Densest packings on the AlB₂-type lattice that avoid given separations

The infinite AlB₂-type lattice consists of the integer points (x, y, z) with z even and x − y divisible by 3 (type A), or z odd and x − y not divisible by 3 (type B), with metric R² = 2x² + 2xy + 2y² + z². Each site has an occupation n = 0 or 1. Pairs fall into symmetry classes, and no two particles may form a pair of an excluded class.

class | R² | example | pairs per site
2 | 3 | (0,0,0) to (1,0,1), A–B | 4
3 | 4 | (1,0,−1) to (1,0,1), B–B | 2/3
3′ | 4 | (0,0,0) to (0,0,2), A–A | 1/3
4 | 6 | (0,1,−1) to (1,0,1), B–B, Δz = ±2 | 2
4′ | 6 | (2,0,1) to (0,1,1), B–B, Δz = 0 | 2
4″ | 6 | (0,0,0) to (1,1,0), A–A | 1

Bound the greatest density θ of this hard-core gas, over all configurations, when the excluded classes are {3, 3′, 4}, {2, 3, 3′, 4}, {2, 3, 3′, 4, 4′} or {2, 3, 3′, 4, 4′, 4″}.

An inequality that holds in every state of a small cluster can be averaged over all the cluster's symmetry images. That makes it a linear constraint on θ = ⟨n⟩ in any configuration, periodic or not. Below, a, b, c, … are the values on a cluster's sites, in order, and brackets give the classes of their pairs. In terms of the densities on each type of site, θ = (θ_A + 2θ_B)/3.

Excluding {3, 3′, 4}.
On the pair a (1,0,−1), b (1,0,1) [types BB; excluded], ⟨(1−a)(1−b)⟩ = 1 − 2θ_B ≥ 0. Hence θ ≤ 2/3.
On (0,0,0), (0,0,2) [types AA; excluded], ⟨(1−a)(1−b)⟩ = 1 − 2θ_A ≥ 0. With the constraints so far, θ ≤ 1/2.
With particles only where z ≡ 0, 3 mod 4 (6-site cell, space group P6mm), θ = 1/2 is attained.

Excluding {2, 3, 3′, 4}.
On the triangle a (1,0,−1), b (0,0,0), c (1,0,1) [types BAB; all pairs excluded], only one particle fits, so 1 − θ_A − 2θ_B ≥ 0. With the constraints so far, θ ≤ 1/3.
With particles only where z ≡ 1 mod 4 (6-site cell, space group P6/mmm), θ = 1/3 is attained.

Excluding {2, 3, 3′, 4, 4′}.
On a (0,0,0), b (1,−1,1), c (−1,0,1), d (0,1,1), e (0,0,2) [types ABBBA; all pairs excluded], only one particle fits, so 1 − 2θ_A − 3θ_B ≥ 0. With the constraints so far, θ ≤ 2/9.
On a (0,−1,−1), b (1,−1,−1), c (−1,0,−1), d (1,0,−1), e (2,0,−1), f (−1,1,−1), g (0,1,−1), k (2,−1,0), l (0,0,0), m (1,1,0), o (2,−2,1), p (0,−1,1), r (1,−1,1), s (−1,0,1), t (1,0,1), u (2,0,1), v (−1,1,1), w (0,1,1), β (0,2,1), γ (0,0,2), ζ (1,0,3) [types BBBBBBBAAABBBBBBBBBAB], add these lines, whose means follow the arrows:
  −2γ − 4l → −6θ_A
  d + o + β − (a + b + c + f + g) − 2(p + r + v + w) − 3(s + t) → −16θ_B
  pr + ps + rt + sv + tw + vw − (or + wβ) − 2(bd + dg) → 0, in a further class 1, with R² = 2
  2st + pw + rv − (ou + uβ) − 2cd → 0, in a further class 5, with R² = 8
  2uγ − (kw + mr) → 0, in a further class 6, with R² = 9
  2(bs + gs) + at + av + cr + cw + fp + ft − (ao + bu + do + dβ + er + ew + fβ + gu + oζ + βζ) → 0, in a further class 7, with R² = 10
Over 844 allowed states the least sum is −4, so 2 − 3θ_A − 8θ_B ≥ 0. With the constraints so far, θ ≤ 4/21.
With particles only where 2x + 2y + 5z ≡ 0, 1, 2 mod 14 (21-site cell, space group C2/m), θ = 4/21 is attained.

Excluding {2, 3, 3′, 4, 4′, 4″}.
On a (1,0,−1), b (2,0,−1), c (0,1,−1), d (1,2,−1), e (2,−1,0), f (0,0,0), g (1,1,0), k (1,−1,1), l (1,0,1), m (2,0,1), o (0,1,1), p (1,2,1) [types BBBBAAABBBBB], add:
  −(e + f) − 2g → −4θ_A
  −(a + d + l + p) − 2(m + o) → −8θ_B
  lm + lo − (ab + ac) → 0, in class 1
  eo + fm − (bf + ce) → 0, in class 6
  bp + cp + dm + do − 2(bk + ck) → 0, in class 7
Over 53 allowed states the least sum is −2, so 1 − 2θ_A − 4θ_B ≥ 0. With the constraints so far, θ ≤ 1/6.
With particles only at (1,0,1), (0,1,1), with periods (1,1,2), (1,1,−2), (−3,3,2) (12-site cell, space group Fmmm), θ = 1/6 is attained.

excluded classes | sites in the largest cluster that the bound uses | upper bound | packing's density | gap relative to that density
{3, 3′, 4} | 2 | 1/2 | 1/2 | 0
{2, 3, 3′, 4} | 3 | 1/3 | 1/3 | 0
{2, 3, 3′, 4, 4′} | 21 | 4/21 | 4/21 | 0
{2, 3, 3′, 4, 4′, 4″} | 12 | 1/6 | 1/6 | 0